A wire with six sharp bends

A hard-walled strip of width 1 has mitred corners. Its centre line comes from infinity, turns 135° left at A, runs 1.5, turns 30° right at B, runs 3.5, turns 150° right at C, runs 4, turns 150° left at D, runs 3, turns 120° right at E, runs 2.5, turns 30° left at F, and goes on for ever. Bound the eigenvalues λₙ of −∇² below the continuum's edge π².

Bounds are rounded outwards (lower ones down, upper ones up), and the sector's radius is rounded down. Gaps and binding energies come from the printed numbers.

A 30° sector of radius 3.863 fits into the outer corner at C, out to the inner corner. The first zero of J₆ is below 9.937, so λ₁ ≤ (9.937/3.863)² ≤ 6.618, which is already below the edge.

Let the two leads start 1/4 beyond the first and last inner corners. Cut each lead off. A hard wall at the cut raises the levels. A Robin wall with the coefficient κ = √(t − ε), where t is that lead's threshold, can only lower any level that lies below the energy ε. With ε at the edge, finite elements (Lehmann–Goerisch from below, Ritz from above) bracket the count:

lead kept, in widths | Robin levels ≥ | hard levels ≤ | count | time
0 | 5.546, 6.088, 6.660, 8.054, 10.20 | 5.547, 6.090, 7.354, 8.066, 10.29 | 4 | 1.2 s
1/2 | 5.546, 6.088, 6.907, 8.058, 10.10 | 5.547, 6.090, 7.033, 8.063, 10.28 | 4 | 1.4 s
3/2 | 5.546, 6.088, 6.963, 8.059, 10.00 | 5.547, 6.090, 6.972, 8.061, 10.27 | 4 | 1.6 s

Putting ε at each level gives the lower bounds below, and trial tails that decay at the rate κ give the upper ones. Binding is the edge minus the upper bound.

n | κ | lower | upper | binding/edge | gap/binding
1 | 2.079 | 5.54579 | 5.54637 | 43.8% | 0.013%
2 | 1.944 | 6.08895 | 6.08920 | 38.3% | 0.0066%
3 | 1.703 | 6.9655 | 6.9682 | 29.4% | 0.093%
4 | 1.344 | 8.06017 | 8.06044 | 18.3% | 0.015%

The earlier Robin levels give the slightly better λ₁ ≥ 5.546.

By these tables, exactly four levels lie below the edge. By the same method, a lone bend has its lowest level in [9.8597, 9.8599] at 30°, [7.9131, 7.9186] at 120°, [6.9769, 6.9784] at 135° and [5.8233, 5.8309] at 150°. So by the upper bounds λ₁ binds 1.07 times as strongly as the sharpest bend alone. The table gives the trial probabilities (uncertified).

n | AB | BC | CD | DE | EF | both ends
1 | <0.1% | 21.1% | 52.5% | 25.9% | 0.5% | <0.1%
2 | <0.1% | 29.5% | 44.0% | 25.7% | 0.8% | <0.1%
3 | 47.6% | 2.7% | <0.1% | <0.1% | <0.1% | 49.7%
4 | <0.1% | <0.1% | 4.9% | 44.5% | 50.4% | 0.2%